Concavity between exact solutions for a sextic potential in three dimensions

(a) A particle in three dimensions has H = −∇² + V with V = r⁶ − 2r⁴ − 7r² (ħ²/2m = 1). E₀ is its lowest energy. Enclose E₀ using nearby potentials whose lowest states are known in closed form.
(b) As in (a), with V = 4r⁶ − 4r⁴ − 15r².
(c) As in (a), with V = 9r⁶ − 6r⁴ − 23r².

Bounds, including those on roots, are rounded outwards (lower ones down, upper ones up). Gaps and percentages come from the rounded numbers as printed.

(a) The ground state has no node, so work among radial states. Here ∇²ψ = ψ″ + 2ψ′/r, with weight r².

Let λ be the coefficient of r² in V, here −7. The lowest level E(λ) is a minimum of linear functions, so it is concave. With φ = e^(r²/2 − r⁴/4),
  Hφ = [(λ + 4)r² − 3]φ
  H(r²φ) = [(λ + 8)r⁴ − 7r² − 6]φ
  H(r⁴φ) = [(λ + 12)r⁶ − 11r⁴ − 20r²]φ
At λ = −4N − 4, H keeps polynomials of degree N in r², times φ. The N + 1 eigenfunctions so found have at most N nodes, so they are the lowest.

N = 0, λ = −4: E = −3.

N = 1, λ = −8: the matrix [[−3, −6], [−4, −7]] has the characteristic polynomial E² + 10E − 3, with lowest root −5 − 2√7, between −10.2916 and −10.2915.

N = 2, λ = −12: the matrix [[−3, −6, 0], [−8, −7, −20], [0, −4, −11]] has the characteristic polynomial E³ + 21E² + 3E − 537, with lowest root between −19.422 and −19.4219.

The chord from N = 0 to 1 lies under the curve, so E₀ ≥ (1/4)(−3) + (3/4)(−10.2916) ≥ −8.4687. The chord from N = 2 to 1, continued, lies over it: E₀ ≤ (5/4)(−10.2915) − (1/4)(−19.422) ≤ −8.0088.

A rough trial state does no better. Take ψ = φ = r⁴ e^(−3r²/2), so that ψ′/φ = 4/r − 3r. Averaging over the normalized φ², ⟨rⁿ⁺²⟩/⟨rⁿ⟩ = (n + 11)/6, so ⟨1/r²⟩ = 2/3, ⟨r²⟩ = 11/6, ⟨r⁴⟩ = 143/36 and ⟨r⁶⟩ = 715/72. Then
  kinetic = ⟨9r² − 24 + 16/r²⟩ = 33/2 − 24 + 32/3 = 19/6
  potential = ⟨r⁶ − 2r⁴ − 7r²⟩ = 715/72 − 143/18 − 77/6 = −781/72
and E₀ ≤ 19/6 − 781/72 = −553/72 < −7.6805.

So −8.4687 ≤ E₀ ≤ −8.0088, a gap of 7.4% of the zero-point energy (6.24). Numerically (uncertified) E₀ ≈ −8.27970. On the same scale the lower bound misses it by 3.0%, and the upper bounds −8.0088 and −7.6805 by 4.3% and 9.6%.

(b) Let λ be the coefficient of r² in V, here −15. With φ = e^(r²/2 − r⁴/2),
  Hφ = [(λ + 9)r² − 3]φ
  H(r²φ) = [(λ + 17)r⁴ − 7r² − 6]φ
  H(r⁴φ) = [(λ + 25)r⁶ − 11r⁴ − 20r²]φ
At λ = −8N − 9, H keeps polynomials of degree N in r², times φ.

N = 0, λ = −9: E = −3.

N = 1, λ = −17: the matrix [[−3, −6], [−8, −7]] has the characteristic polynomial E² + 10E − 27, with lowest root −5 − 2√13, between −12.2112 and −12.2111.

N = 2, λ = −25: the matrix [[−3, −6, 0], [−16, −7, −20], [0, −8, −11]] has the characteristic polynomial (E − 9)(E² + 30E + 145), with lowest root −15 − 4√5, between −23.9443 and −23.9442.

The chord from N = 0 to 1 lies under the curve, so E₀ ≥ (1/4)(−3) + (3/4)(−12.2112) ≥ −9.9084. The chord from N = 2 to 1, continued, lies over it: E₀ ≤ (5/4)(−12.2111) − (1/4)(−23.9443) ≤ −9.2778.

A rough trial state does no better. Take ψ = φ = r⁵ e^(−5r²/2), so that ψ′/φ = 5/r − 5r. Averaging over the normalized φ², ⟨rⁿ⁺²⟩/⟨rⁿ⟩ = (n + 13)/10, so ⟨1/r²⟩ = 10/11, ⟨r²⟩ = 13/10, ⟨r⁴⟩ = 39/20 and ⟨r⁶⟩ = 663/200. Then
  kinetic = ⟨25r² − 50 + 25/r²⟩ = 65/2 − 50 + 250/11 = 115/22
  potential = ⟨4r⁶ − 4r⁴ − 15r²⟩ = 663/50 − 39/5 − 39/2 = −351/25
and E₀ ≤ 115/22 − 351/25 = −4847/550 < −8.8127.

So −9.9084 ≤ E₀ ≤ −9.2778, a gap of 7.6% of the zero-point energy (8.34). Numerically (uncertified) E₀ ≈ −9.65563. On the same scale the lower bound misses it by 3.0%, and the upper bounds −9.2778 and −8.8127 by 4.5% and 10%.

(c) Let λ be the coefficient of r² in V, here −23. With φ = e^(r²/2 − 3r⁴/4),
  Hφ = [(λ + 14)r² − 3]φ
  H(r²φ) = [(λ + 26)r⁴ − 7r² − 6]φ
  H(r⁴φ) = [(λ + 38)r⁶ − 11r⁴ − 20r²]φ
At λ = −12N − 14, H keeps polynomials of degree N in r², times φ.

N = 0, λ = −14: E = −3.

N = 1, λ = −26: the matrix [[−3, −6], [−12, −7]] has the characteristic polynomial E² + 10E − 51, with lowest root −5 − 2√19, between −13.7178 and −13.7177.

N = 2, λ = −38: the matrix [[−3, −6, 0], [−24, −7, −20], [0, −12, −11]] has the characteristic polynomial E³ + 21E² − 253E − 2073, with lowest root between −27.4638 and −27.4637.

The chord from N = 0 to 1 lies under the curve, so E₀ ≥ (1/4)(−3) + (3/4)(−13.7178) ≥ −11.0384. The chord from N = 2 to 1, continued, lies over it: E₀ ≤ (5/4)(−13.7177) − (1/4)(−27.4638) ≤ −10.2811.

A rough trial state does no better. Take ψ = φ = r⁴ e^(−3r²), so that ψ′/φ = 4/r − 6r. Averaging over the normalized φ², ⟨rⁿ⁺²⟩/⟨rⁿ⟩ = (n + 11)/12, so ⟨1/r²⟩ = 4/3, ⟨r²⟩ = 11/12, ⟨r⁴⟩ = 143/144 and ⟨r⁶⟩ = 715/576. Then
  kinetic = ⟨36r² − 48 + 16/r²⟩ = 33 − 48 + 64/3 = 19/3
  potential = ⟨9r⁶ − 6r⁴ − 23r²⟩ = 715/64 − 143/24 − 253/12 = −3047/192
and E₀ ≤ 19/3 − 3047/192 = −1831/192 < −9.5364.

So −11.0384 ≤ E₀ ≤ −10.2811, a gap of 7.6% of the zero-point energy (9.97). Numerically (uncertified) E₀ ≈ −10.73893. On the same scale the lower bound misses it by 3.0%, and the upper bounds −10.2811 and −9.5364 by 4.6% and 12%.